Conserved strings in five Pauli strings on three qubits

Each site has a spin ½ with Pauli matrices X, Y, Z, and a string is a product of these. Find the lowest eigenvalue E₀, and the next, of
  (a) H = 2Z₁X₂ + Z₁Z₃ − 2Y₂X₃ + 3X₂Z₃ + 2X₁Y₂Y₃
  (b) H = −3Z₁X₂ − 2Z₁Z₃ − 3Y₂X₃ − X₂Z₃ − X₁Y₂Y₃
  (c) H = 2Z₁X₂ − 2Z₁Z₃ − 3Y₂X₃ − X₂Z₃ − X₁Y₂Y₃
  (d) H = −2Z₁X₂ − 2Z₁Z₃ + Y₂X₃ + 2X₂Z₃ + X₁Y₂Y₃

Lower bounds are rounded down. Percentages come from the rounded numbers as printed.

(a) A sum Σ aP of mutually anticommuting strings squares to Σ a², so it is at least −√(Σ a²). Splitting the terms into such groups,
  −2Y₂X₃ + 2X₁Y₂Y₃ ≥ −√(4 + 4) = −2√2
  2Z₁X₂ + Z₁Z₃ + 3X₂Z₃ ≥ −6 (term by term)
and E₀ ≥ −6 − 2√2 ≥ −8.8285.

The independent strings q₁ = X₂Z₃ and q₂ = Y₁Z₂Y₃ commute with each other and with every term, so each can be set to ±1. Since Z₁Z₃ = q₁·Z₁X₂, X₁Y₂Y₃ = −q₂·Z₁X₂, X₂Z₃ = q₁,
  H = 3q₁ + (2 + q₁ − 2q₂)Z₁X₂ − 2Y₂X₃.
Here Z₁X₂ and Y₂X₃ anticommute. In a sector their sum is traceless, and gives a square root with either sign.

Each row is a sector. Its lowest level is the constant, if any, minus the length of each vector of coefficients.
q₁ q₂ | constant | coefficients of Z₁X₂, Y₂X₃ | lowest level
+ + | 3 | (1, −2) | 3 − √5 ≈ 0.764
+ − | 3 | (5, −2) | 3 − √29 ≈ −2.385
− + | −3 | (−1, −2) | −3 − √5 ≈ −5.236
− − | −3 | (3, −2) | −3 − √13 ≈ −6.606

Each choice of the q's and of the roots' signs holds one state. So E₀ = −3 − √13 ≈ −6.6056, with one state. The next level is −3 − √5, and the gap is −√5 + √13 ≈ 1.3695. The first bound was 34% too low.

(b) Grouping the terms,
  −3Z₁X₂ − 3Y₂X₃ ≥ −√(9 + 9) = −3√2
  −2Z₁Z₃ − X₂Z₃ − X₁Y₂Y₃ ≥ −4 (term by term)
and E₀ ≥ −4 − 3√2 ≥ −8.2427.

As before,
  H = −q₁ + (−3 − 2q₁ + q₂)Z₁X₂ − 3Y₂X₃.

q₁ q₂ | constant | coefficients of Z₁X₂, Y₂X₃ | lowest level
+ + | −1 | (−4, −3) | −6
+ − | −1 | (−6, −3) | −1 − 3√5 ≈ −7.708
− + | 1 | (0, −3) | −2
− − | 1 | (−2, −3) | 1 − √13 ≈ −2.606

Each choice of the q's and of the roots' signs holds one state. So E₀ = −1 − 3√5 ≈ −7.7082, with one state. The next level is −6, and the gap is −5 + 3√5 ≈ 1.7082. The first bound was 6.9% too low.

(c) Grouping the terms,
  −3Y₂X₃ − 2Z₁Z₃ ≥ −√(9 + 4) = −√13
  2Z₁X₂ − X₂Z₃ − X₁Y₂Y₃ ≥ −4 (term by term)
and E₀ ≥ −4 − √13 ≥ −7.6056.

As before,
  H = −q₁ + (2 − 2q₁ + q₂)Z₁X₂ − 3Y₂X₃.

q₁ q₂ | constant | coefficients of Z₁X₂, Y₂X₃ | lowest level
+ + | −1 | (1, −3) | −1 − √10 ≈ −4.162
+ − | −1 | (−1, −3) | −1 − √10 ≈ −4.162
− + | 1 | (5, −3) | 1 − √34 ≈ −4.831
− − | 1 | (3, −3) | 1 − 3√2 ≈ −3.243

Each choice of the q's and of the roots' signs holds one state. So E₀ = 1 − √34 ≈ −4.8310, with one state. The next level is −1 − √10, and the gap is −2 − √10 + √34 ≈ 0.6687. The first bound was 57% too low.

(d) Grouping the terms,
  Y₂X₃ − 2Z₁Z₃ ≥ −√(1 + 4) = −√5
  −2Z₁X₂ + 2X₂Z₃ + X₁Y₂Y₃ ≥ −5 (term by term)
and E₀ ≥ −5 − √5 ≥ −7.2361.

As before,
  H = 2q₁ + (−2 − 2q₁ − q₂)Z₁X₂ + Y₂X₃.

q₁ q₂ | constant | coefficients of Z₁X₂, Y₂X₃ | lowest level
+ + | 2 | (−5, 1) | 2 − √26 ≈ −3.099
+ − | 2 | (−3, 1) | 2 − √10 ≈ −1.162
− + | −2 | (−1, 1) | −2 − √2 ≈ −3.414
− − | −2 | (1, 1) | −2 − √2 ≈ −3.414

Each choice of the q's and of the roots' signs holds one state. So E₀ = −2 − √2 ≈ −3.4142, with two states. The next level is 2 − √26, and the gap is 4 + √2 − √26 ≈ 0.3152. The first bound was 112% too low.